Stability against breakup of charges (+3, +3, −2, −4) of masses (1, 1, 1, 1)

Four point charges move in continuous three-dimensional space, with H = Σ pᵢ²/2mᵢ + Σᵢ<ⱼ qᵢqⱼ/rᵢⱼ and ħ = 1. Particles 1 to 4 have charges +3, +3, −2, −4 and masses 1, 1, 1, 1. E is the bottom of the spectrum, at zero total momentum, with identical particles symmetric in space. Labels such as 13 name groups of particles. Is there a bound state, and by how much?

All bounds are rounded outwards (lower ones down, upper ones up). Percentages come from the printed numbers and, except the first trial function's, are rounded down.

By the HVZ theorem the continuum starts at the lowest breakup into two fragments. A trial energy proves binding only against lower bounds on those. A fragment with no attraction counts as 0, and a pair with attraction −g/r and ν = 1/mᵢ + 1/mⱼ has −g²/(2ν). Triples are bounded below by a verified local energy (Barta) or by their pairs. Upper bounds come from Gaussians or from their own breakups. Rounded outwards:
13, 23: g = 6, ν = 2, energy −9
14, 24: g = 12, ν = 2, energy −36
123: [−9.013, −9.000], not shown to be below its pair 13
124: [−44.480, −44.384], at least 23% below its pair 14
134, 234: [−36.055, −36.000], not shown to be below its pair 14

The breakups, up to symmetry, are:
fragments | their charges | energy
13 + 24 | +1, −1 | −45
124 + 3 | +2, −2 | [−44.480, −44.384]
134 + 2 | −3, +3 | [−36.055, −36.000]
123 + 4 | +4, −4 | [−9.013, −9.000]
12 + 34 | +6, −6 | 0
The lowest is 13 + 24. If the lowest breakup has oppositely charged fragments, their 1/r tail binds them. Here every breakup is of that type. So the system is bound whatever a trial function gives.

A first trial function is exp(−Σ aᵢⱼrᵢⱼ²), with a₁₃ = a₂₃ = 0.81, a₁₄ = a₂₄ = 5.4 and the rest zero. Its kinetic energy is (3/2)Σaν ≈ (3/2)(2 × 0.81 × 2 + 2 × 5.4 × 2) ≈ 37.3. Each ⟨1/r⟩ is √(8/(πΩ)), where Ω is the pair's resistance in a network of conductances aᵢⱼ: Ω₁₂ = 0.3221, Ω₁₃ = Ω₂₃ = 0.6978, Ω₁₄ = Ω₂₄ = 0.1731, Ω₃₄ = 0.7099. The potential energy is 9 × 2.812 − 12 × 1.910 − 24 × 3.835 + 8 × 1.894 ≈ −74.5. The total, about −37.2, is 17% short of −45.000.

Sums of such Gaussians, symmetrized and with every aᵢⱼ locally optimized as a random search adds terms, under a growing cap on their widths, give in ball arithmetic the upper bounds U. Margins are relative, and rounded down.
Gaussians | U | margin below −45.000 | seconds
1 | −42.4 | −5.78% | 0.03
3 | −47.6 | 5.77% | 0.09
8 | −49.4 | 9.77% | 0.3
20 | −50.062 | 11.2% | 1.1
60 | −50.168 | 11.4% | 3.3
200 | −50.176 | 11.5% | 15

U first passes −45.000 with three Gaussians. The system is bound, by at least 5.17. A separate splitting of H into triples gives E ≥ −53.68, so the binding energy is at most 8.68.

In the last trial state (⟨1/r⟩ is rounded so as to raise the energy, and ⟨r⟩ is uncertified):
pairs | qᵢqⱼ | ⟨1/r⟩ | ⟨r⟩ | ⟨r⟩ of the pair alone
12 | +9 | 2.5715 | 0.507 | –
13, 23 | −6 | 2.3473 | 0.617 | 0.500
14, 24 | −12 | 4.6248 | 0.354 | 0.250
34 | +8 | 1.9586 | 0.662 | –